Three proposed lower bounds for masses 5, 1 and 1 and charges −1, −1/2 and 12

In the 3D continuum (ħ = 1), three particles with masses 5, 1 and 1 and charges −1, −1/2 and 12 have
H = p₁²/10 + p₂²/2 + p₃²/2 + 1/(2r₁₂) − 12/r₁₃ − 6/r₂₃.
E is the bottom of the spectrum at zero total momentum, with no exchange symmetry imposed.
Test these claims.
(a) p₃² = (p₁ + p₂)² ≤ 2p₁² + 2p₂² decouples the particles, with masses 5/11 and 1/3. Dropping the repulsion, E ≥ −(5/11)·12²/2 − (1/3)·6²/2.
(b) Give each attracted particle half of p₃²/2, for reduced masses 10/7 and 2/3, and drop the repulsion: E ≥ −(10/7)·12²/2 − (2/3)·6²/2.
(c) With reduced masses 5/6 and 1/2, the cross term p₁·p₂ vanishes for s orbitals and the repulsion is positive, so E ≥ −60 − 9.

Final and intermediate bounds are rounded outwards (lower ones down, upper ones up), with their coefficients rounded in the safe direction and the masses around a fixed centre up. Gaps come from the printed bounds.

1. A trial state. Any state's mean energy bounds E from above. Put r₁₂ = x + y, r₁₃ = x + z, r₂₃ = y + z, with volume r₁₂r₁₃r₂₃ dx dy dz. For the weight exp(−αx − βy − γz), let Π = αβγ. In units of 1/Π³, the overlap (the integral of 1) is 2(α + β + γ)(αβ + αγ + βγ) − 4Π, and the integral of 1/r₁₂ is 2α²β² + (α + β + γ)Π. By parts, ψ = e^(−F) has ⟨p²⟩ = ⟨∇²F⟩/2. Take ψ = exp(−3r₁₂/2 − 6r₁₃ − r₂₃).
ψ² has (α, β, γ) = (15, 5, 14), Π = 1050 and overlap 2·34·355 − 4·1050 = 19940. 1/r₁₂ gives 2·75² + 35700 = 46950, 1/r₁₃ gives 2·210² + 35700 = 123900 and 1/r₂₃ gives 2·70² + 35700 = 45500.
Then p₁² gives (3/2)·46950 + 6·123900 = 813825, p₂² gives (3/2)·46950 + 45500 = 115925 and p₃² gives 6·123900 + 45500 = 788900. The kinetic energy is 0.1·813825 + (1/2)·115925 + (1/2)·788900 = 533795 and the net attraction is −(1/2)·46950 + 12·123900 + 6·45500 = 1736325.
Multiplying the exponents by λ gives ⟨H⟩ ≤ 26.7701λ² − 87.0774λ. At λ ≈ 1.626, E ≤ −87.0774²/(4·26.7701) ≤ −70.811.

2. A bound that holds. Since p₃² = (p₁ + p₂)² = 0.36p₁² − 9p₂²/16 + (25/16)(0.64p₁ + p₂)², the kinetic energy is at least that of masses 1.79 and 16/7 around a fixed centre. Without 1/(2r₁₂) the ground state is exp(−21.48r₁₃ − 96r₂₃/7), at −128.88 − 288/7 = −29754/175, and the next level is 216/7 higher. The bare ground state has ⟨r₁₂⟩ = 3/42.96 + 3/(192/7) − (3·21.48² + 7·21.48·(96/7) + 3·(96/7)²)/(2·(6159/175)³) ≤ 0.1333, so by Cauchy–Schwarz 1/(2r₁₂) is at least (1/2)/0.1333 times its projector. That lifts this one state and leaves the next level where it is.
E ≥ −29754/175 + min((1/2)/0.1333, 216/7) ≥ −166.272.

3. The claims.
(a) comes to −38.728 (rounded down), and is false: the trial state lies at least 32.083 below it. That raises the kinetic energy, where a lower bound has to lower it.
(b) comes to −114.858 (rounded down), and is sound. The two atoms don't commute, but a sum of operators is at least the sum of their minima.
(c) comes to −69, and is false: the trial state lies at least 1.811 below it. The term p₁·p₂ takes both signs, and a correlated state can make it negative.

Result: −114.858 ≤ E ≤ −70.811. Relative to the trial state's total binding, 70.811, the gaps are 135% (Bazley) and 62.2% (claim (b)).